Ground-state bootstrap of a soft mode with two components

On the whole of ℝ², with ħ = 1, H = ½(p_x² + p_y²) + V and
  V = −(x² + y²) − 0.25(x² + y²)² + 0.5x²y² + 0.5(x² + y²)³.
Bound the ground energy E₀ on both sides.

Bounds, including derived ones, are rounded outwards (lower ones down, upper ones up). Widths and growth factors come from the printed numbers, and keep two significant digits.

Expanded, V = 0.5x⁶ + 1.5x⁴y² + 1.5x²y⁴ + 0.5y⁶ − 0.25x⁴ − 0.25y⁴ − x² − y². The ground state is invariant under y → −y, x → −x and (x, y) → (y, x). The partial derivatives of V are
  V_x = 3x⁵ + 6x³y² + 3xy⁴ − x³ − 2x
  V_y = 3x⁴y + 6x²y³ + 3y⁵ − y³ − 2y
Stationarity, ⟨[H, O]⟩ = 0, gives
  O = xp_x: ⟨p_x²⟩ = 3⟨x⁶⟩ + 6⟨x⁴y²⟩ + 3⟨x²y⁴⟩ − ⟨x⁴⟩ − 2⟨x²⟩
So E₀ = ⟨ε⟩, with ε = 2x⁶ + 6x⁴y² + 6x²y⁴ + 2y⁶ − 0.75x⁴ − 0.75y⁴ − 2x² − 2y².

Every state has ⟨O†O⟩ ≥ 0, and the ground state also has ⟨O†[H, O]⟩ ≥ 0, as O cannot lower its energy. For O = ∂_x + W, with a polynomial W, these are ⟨P⟩ ≥ 0 and ⟨N⟩ ≥ 0, where
  P = xV_x + W² − W_x, N = ½V_xx − 2WV_x + 0.5|∇W|², and likewise in the other variables.

From below:
  O = ∂_x + 0.5x + 0.7x³ + 0.9xy²: P₁ = 3.49x⁶ + 7.26x⁴y² + 3.81x²y⁴ − 0.3x⁴ + 0.9x²y² − 3.85x² − 0.9y² − 0.5
  O = ∂_y + 0.5y + 0.9x²y + 0.7y³: P₂ = 3.81x⁴y² + 7.26x²y⁴ + 3.49y⁶ + 0.9x²y² − 0.3y⁴ − 0.9x² − 3.85y² − 0.5
  ε − 0.5P₁ − 0.5P₂ = 0.255x⁶ + 0.465x⁴y² + 0.465x²y⁴ + 0.255y⁶ − 0.6x⁴ − 0.9x²y² − 0.6y⁴ + 0.375x² + 0.375y² + 0.5
This equals 0.486 + Σ vᵀGv, where the positive pivots of G's Gaussian elimination show that it is a sum of squares:
  v = (y², 1), G = [0.022, −0.01615; −0.01615, 0.014], pivots ≈ 0.022, 0.0021
  v = (xy², x³, x), G = [0.1316, 0.152, −0.2087; 0.152, 0.255, −0.3; −0.2087, −0.3, 0.375], pivots ≈ 0.13, 0.079, 2.9×10⁻⁴
  v = (y³, x²y, y), G = [0.255, 0.1667, −0.311; 0.1667, 0.161, −0.2413; −0.311, −0.2413, 0.4073], pivots ≈ 0.26, 0.052, 2.6×10⁻⁴
Hence E₀ ≥ 0.486.

From above:
  O = ∂_x + 3.7x: N₃ = −22.2x⁶ − 44.4x⁴y² − 22.2x²y⁴ + 14.9x⁴ + 9x²y² + 1.5y⁴ + 13.3x² + 5.845
  O = ∂_y + 3.7y: N₄ = −22.2x⁴y² − 44.4x²y⁴ − 22.2y⁶ + 1.5x⁴ + 9x²y² + 14.9y⁴ + 13.3y² + 5.845
  −ε − 0.11N₃ − 0.11N₄ = 0.442x⁶ + 1.326x⁴y² + 1.326x²y⁴ + 0.442y⁶ − 1.054x⁴ − 1.98x²y² − 1.054y⁴ + 0.537x² + 0.537y² − 1.2859
This equals −1.44 + Σ vᵀGv:
  v = (y², x², 1), G = [0.08, 0.076, −0.0975; 0.076, 0.08, −0.0975; −0.0975, −0.0975, 0.1541], pivots ≈ 0.080, 0.0078, 0.032
  v = (xy², x³, x), G = [0.506, 0.41, −0.533; 0.41, 0.442, −0.567; −0.533, −0.567, 0.732], pivots ≈ 0.51, 0.11, 0.0043
  v = (y³, x²y, y), G = [0.442, 0.41, −0.567; 0.41, 0.506, −0.533; −0.567, −0.533, 0.732], pivots ≈ 0.44, 0.13, 0.0043
Hence E₀ ≤ 1.44.

Give weight 1 to x and y and weight 3 to each momentum. Both conditions, for all O up to a total weight, and stationarity, for products of two such O, form a semidefinite program in the moments. Its least and greatest ⟨H⟩ bound E₀, and its duals are checked exactly. The width between the bounds is relative to the zero-point energy, E₀ − min V ≈ 1.33.

constraints | free moments | lower | upper | width | seconds
⟨V⟩ with position moments only | 5 | −0.7501 | none | — | 0.02
weight 3, without ⟨O†[H, O]⟩ ≥ 0 | 5 | 0.506 | none | — | 0.03
weight 3 (12 operators) | 7 | 0.506 | 1.24 | 0.55 | 0.06
weight 4 (21 operators) | 12 | 0.530 | 0.605 | 0.056 | 0.09
weight 5 (33 operators) | 18 | 0.5731 | 0.5816 | 0.0064 | 0.2
weight 6 (51 operators) | 24 | 0.57663 | 0.57692 | 2.2×10⁻⁴ | 0.2
weight 7 (75 operators) | 33 | 0.57680071 | 0.57680102 | 2.3×10⁻⁷ | 0.5

Trial states give E₀ ≤ 0.625 (Hartree product) and E₀ ≤ 0.57680089 (44 oscillator states a variable). The bootstrap's upper bound passes the first at weight 4.

With constraints left out at weight 6, each bound's distance from the opposite end of the best interval, [0.57680071, 0.57680089], grows by the factor in brackets:

restriction | lower | upper
momenta appear in no product | 0.566 (×63) | 1.22 (×5400)
no product of two momenta | 0.57662 (×1.1) | 0.57706 (×2.2)
no O above weight 3 mixes variables | 0.5681 (×51) | 0.84 (×2200)
⟨O†[H, O]⟩ ≥ 0 only to weight 5, stationarity kept | 0.5731 (×22) | 0.57695 (×1.3)
⟨O†O⟩ only to weight 5 | 0.57662 (×1.1) | 0.5785 (×14)

The same constraints bound other means. The further columns are uncertified.

mean of | certified at weight 6 | a loose optimum at weight 3, without ⟨O†[H, O]⟩ ≥ 0 | Hartree product state
x² | [0.34778, 0.34816] | 0.33 | 0.33
x²y² | [0.09832, 0.09852] | 0.10 | 0.11
x⁴ | [0.30298, 0.30347] | 0.34 | 0.27
p_x² | [0.81817, 0.81871] | 0.76 | 0.83

O = x − 0.11x³ − 0.13xy² has zero mean, ⟨O[H, O]⟩ ≤ 0.3667 and ⟨O²⟩ ≥ 0.2635, so E₁ − E₀ ≤ 1.392 (diagonalization gives 1.388). The variance of x is at least 0.347, so the dipole sum rule makes its polarizability at least 4 × 0.347² ≥ 0.481. The harmonic approximation min V + ½Σω, with min V ≈ −0.75 and ω ≈ 1.00, 3.16, gives 1.33, which is provably too high.